Random isotopes in a harmonic chain of fused hexagons: the zero-point energy

Atoms of mass 1 on the infinite chain of fused hexagons (two legs ABAB…, with rungs between the A sites) have one displacement x each. An A site (1/2 of all) has 2 leg bonds and 1 rung bond, and a B site has 2 leg bonds. A bond costs ½K(x_i − x_j)², with K = 2 (leg) and 1 (rung). Independently, with probability 1/2, each B atom has its mass multiplied by 1/4.
Bound the quantum ground-state energy per atom, e, with ħ = 1.

Bounds and ranges, including those in percent, are rounded outwards (lower ends down, upper ends up). Gaps and other percentages come from the printed bounds.

Let ξ = 1 or 4 be the factor on a B atom's inverse mass, so that ξ_k = ⟨ξᵏ⟩ = 5/2, 17/2, 65/2, 257/2. With D the force-constant matrix in mass-weighted coordinates, e = ½ tr √D per atom. This is 0.978054 to 0.978094 if every ξ = 1, and 1.451585 to 1.451640 if every ξ = 4. It is jointly concave in the ξ's and, as a trace norm, jointly convex in their square roots. By Jensen's inequality, the uniform crystal with ξ = 5/2 gives e ≤ 1.25063, and that with ξ = 9/4 = ⟨√ξ⟩² gives e ≥ 1.21199. With Φ the force constants, D has the spectrum of D′ = √Φ M⁻¹ √Φ, which is linear in the ξ's. Raising one ξ lowers D′^(−1/2), and with it the slope of e in any other, so e is also concave in the probability. Two pure domains thus give e ≥ 1/2 × 0.978054 + 1/2 × 1.451585 ≥ 1.21481.

At most μ₀ = 1 mode per atom can have ω > 0. The moments μ_k = tr Dᵏ per atom are sums over closed walks on the atoms. Staying has the weight 5/m on A and 4/m on B, and stepping along a bond −K/m. Using one B atom j times brings a factor ξ_j:
μ₁ = 5/2 + 2ξ₁ = 15/2
μ₂ = 13 + 8ξ₁ + 8ξ₂ = 101
μ₃ = 70 + 60ξ₁ + 48ξ₂ + 32ξ₃ = 1668
μ₄ = 388 + 416ξ₁ + 384ξ₂ + 32ξ₁² + 256ξ₃ + 128ξ₄ = 29660

Now 2e sums ω over the modes, and μ_k sums ω²ᵏ. By Hölder's inequality, e ≤ ½√(μ₀μ₁) ≤ 1.3694 and e ≥ ½√(μ₁³/μ₂) ≥ 1.0218. Polynomials that are nonnegative for ω ≥ 0 and have no odd power beyond ω, summed over the modes, do better:
(ω − 2)²(ω − 4)²(ω² + 12ω + 44) = ω⁶ − 48ω⁴ + 1200ω² − 3456ω + 2816 ≥ 0, so 6912e ≤ 2816μ₀ + 1200μ₁ − 48μ₂ + μ₃, or e ≤ 1.2495.
ω(ω − 3)²(ω − 4)²(61ω³ + 854ω² + 4309ω + 8232) = 61ω⁸ − 3194ω⁶ + 64621ω⁴ − 762480ω² + 1185408ω ≥ 0, so 2370816e ≥ 762480μ₁ − 64621μ₂ + 3194μ₃ − 61μ₄, or e ≥ 1.1431.

Such polynomials with n double roots need the moments up to μ_2n, and the best roots are Gauss nodes. The moments are exact, from an expansion in the fluctuations of ξ with the listed number of terms.
n | μ_2n/μ_(2n−1) | terms | e ≥ | e ≤ | gap/upper bound | seconds from n − 1 to n
2 | 17.8 | 34 | 1.166 | 1.247 | 6.5% | 0.002
3 | 18.5 | 82 | 1.190 | 1.227 | 3.0% | 0.002
4 | 18.7 | 184 | 1.2031 | 1.2227 | 1.6% | 0.002
5 | 18.8 | 378 | 1.2078 | 1.2195 | 0.96% | 0.002
6 | 18.9 | 746 | 1.2098 | 1.2185 | 0.71% | 0.005
8 | 19.1 | 2676 | 1.2119 | 1.2167 | 0.39% | 0.008
10 | 19.2 | 8883 | 1.21312 | 1.21607 | 0.24% | 0.02
12 | 19.3 | 28100 | 1.21379 | 1.21577 | 0.16% | 0.1
14 | 19.4 | 86421 | 1.21410 | 1.21559 | 0.12% | 0.2
16 | 19.5 | 258688 | 1.21431 | 1.21546 | 0.095% | 0.7
The moments haven't caught up with the lower bound from uniform crystals, and 1.21481 ≤ e ≤ 1.21546.

The random mixture lies at most 0.053% above two pure domains. At other probabilities, with n = 15 or the domains for the lower bound:
probability | μ₁ | μ₂ | e ≥ | e ≤ | excess over domains
0.1 | 5.1 | 43.4 | 1.02540 (domains) | 1.02598 | at most 0.056%
0.25 | 6 | 65 | 1.09643 (domains) | 1.09709 | at most 0.060%
0.75 | 9 | 137 | 1.33320 (domains) | 1.33383 | at most 0.048%
0.9 | 9.9 | 158.6 | 1.40423 (domains) | 1.40476 | at most 0.038%